Bosons with three-body repulsion on the simple orthorhombic lattice at filling 2

Each site of the infinite simple orthorhombic lattice holds any number of bosons, n = b†b. A site has 2 a-axis bonds, 2 b-axis bonds and 2 c-axis bonds.
H = −Σ_a-axis K_ij − 2 Σ_b-axis K_ij − 2 Σ_c-axis K_ij + Σ u_i, with K_ij = b_i†b_j + h.c. and u = −2n(n − 1) + 4n(n − 1)(n − 2).
Bound e, the lowest energy per site at mean density ⟨n⟩ = 2.

Bounds and percentage ranges are rounded outwards (lower ends down, upper ends up). Gaps and other percentages come from the printed numbers.

Anderson's bound writes H as a sum of overlapping cluster Hamiltonians h, each at least its lowest level. Single bonds need no chemical potential here. Each h conserves N = Σ n, so small N can be diagonalized (levels at or near the minimum are rounded down, to certified floors). For the tail of large N, h is bounded by a sum of one-site floors, since ±K_ij ≤ n_i + n_j.
An a-axis bond has h = −K₁₂ + 0.1(u₁ + u₂). On |2, 2⟩, |3, 1⟩, |4, 0⟩ (symmetrized) it is [−0.8, −2√3, 0; −2√3, 1.2, −2; 0, −2, 7.2]. For N = 0…6 the lowest levels are 0, −1, −2.21, −3.098, −3.5446, −3.001, −0.917. For whole n the floor is 0.4n³ − 1.4n² ≥ 5n − 16.8 on each end, so h ≥ 5N − 33.6, which is at least 1.4 from N = 7 on.
A b-axis bond has 2 times the h of an a-axis bond.
A c-axis bond has 2 times the h of an a-axis bond.
So e ≥ −3.5446 − 7.0892 − 7.0892 ≥ −17.723.

For the star of bonds around a site, let h be 0.56u − 1.4n at the centre, plus the mean of 0.08u + 0.15n − K over its 2 a-axis neighbours, plus the mean of 0.18u + 0.01n − 2K over its 2 b-axis neighbours, plus the mean of 0.18u + 0.01n − 2K over its 2 c-axis neighbours. For N = 0…17 the lowest levels are 0, −2.93, −7.08, −9.11, −10.752, −12.147, −13.346, −14.373, −15.237, −15.949, −16.522, −16.969, −17.292, −17.478, −17.4967, −17.306, −16.865, −16.136, and none is below −15.077 from there to N = 23. For whole n the floor is 2.24n³ − 7.84n² − 0.8n ≥ 3n − 21.48 on the centre, 0.16n³ − 0.56n² − 0.025n ≥ 3n − 10.82 on each of 2 tips, 0.36n³ − 1.26n² − 0.095n ≥ 3n − 10.905 on each of 2 tips and 0.36n³ − 1.26n² − 0.095n ≥ 3n − 10.905 on each of 2 tips, so h ≥ 3N − 86.74, which is at least −14.74 from N = 24 on. The stars add up to H with u replaced by u − 1.23n, so e ≥ 2.46 − 17.4967 ≥ −15.037.

Trial states bound e from above. The best Gutzwiller product of one-site states that was found has probabilities P(0), P(1), … ≈ 0.027, 0.210, 0.515, 0.231, 0.017, <0.001, … with |⟨b⟩| = 1.27. From its unrounded amplitudes, on-site energy 1.98125 and hopping −16.06419 give e ≤ −14.082. Products of clusters of 2 sites, holding 1/2 of the c-axis bonds, give −14.143. Those of 4 sites, holding 1/2 of the b-axis bonds and 1/2 of the c-axis bonds, give −14.209.

In the table, a cluster's bonds first have equal weights within a class, each with its share of its ends. Then each u, n and bond gets its own weight. The chemical potential is optimized for every entry. Sectors up to the listed N are certified one by one, on symmetric states, which hold the lowest level by Perron–Frobenius. Gaps from the reweighted bounds to −14.209 are relative to T = 16.1, the size of the hopping energy in the cluster product.
clusters | sites | N ≤ | states in the largest sector | e ≥ (equal) | e ≥ (reweighted) | gap | seconds
bonds | 2, 2, 2 | 24 | 13 | −17.723 | −17.723 | 22% | 0.2
4-rings | 4, 4, 4 | 14 | 176 | −15.936 | −15.879 | 10% | 0.5
stars | 7 | 24 | 100828 | −15.060 | −15.037 | 5.1% | 150

Once averaged over the lattice's symmetries, a state has the same ⟨n⟩, ⟨u⟩ and ⟨K⟩ throughout each class, and reweighting exploits that. The optimum of the equally weighted stars has these uncertified averages:
part | averages | its best share of the class's u or K
α: 1 site of degree 6 | ⟨n⟩ = 2.00, ⟨u⟩ = 1.85 | 0.56
β: 2 sites of degree 1 | ⟨n⟩ = 1.99, ⟨u⟩ = 0.93 | 0.08
γ: 2 sites of degree 1 | ⟨n⟩ = 2.01, ⟨u⟩ = 1.34 | 0.18
δ: 2 sites of degree 1 | ⟨n⟩ = 2.01, ⟨u⟩ = 1.34 | 0.18
2 a-axis bonds α–β | ⟨K⟩ = 3.22 | 1.00
2 b-axis bonds α–γ | ⟨K⟩ = 3.35 | 1.00
2 c-axis bonds α–δ | ⟨K⟩ = 3.35 | 1.00
After reweighting, ⟨u⟩ = 1.58 on sites, ⟨K⟩ = 3.26 on a-axis bonds, ⟨K⟩ = 3.34 on b-axis bonds and ⟨K⟩ = 3.34 on c-axis bonds. Leaving the weights of n or of u unoptimized gives −15.043 or −15.059. With all weights free, also making equivalent sites agree on every P(n) up to n = 5 is inconclusive, as that search ended with a weaker bound. At the reweighted optimum (−15.037) the 7-site cluster has N = 14, and P(n) ≈ 0.024, 0.205, 0.532, 0.225, 0.014, <0.001, … on a site of degree 6, against 0.027, 0.210, 0.517, 0.230, 0.016, <0.001, … in the cluster product. Thus −15.037 ≤ e ≤ −14.209, and the Gutzwiller bound is too high by 0.78% to 6.0% of T.

With the hopping scaled by s, using reweighted 4-rings:
s | e ≥ | Gutzwiller e ≤ | its largest |⟨b⟩|
1/4 | −5.004 | −4.132 | 0.71
1/2 | −7.911 | −6.662 | 1.14
3/4 | −11.720 | −10.187 | 1.22
5/4 | −20.222 | −18.188 | 1.29
3/2 | −24.683 | −22.435 | 1.31
2 | −33.830 | −31.211 | 1.34
As e is concave in s, the true hopping energy at s = 1 is at least (−33.83 + 14.209)/1 = −19.621 and at most (−14.209 + 7.911)/0.5 = −12.596.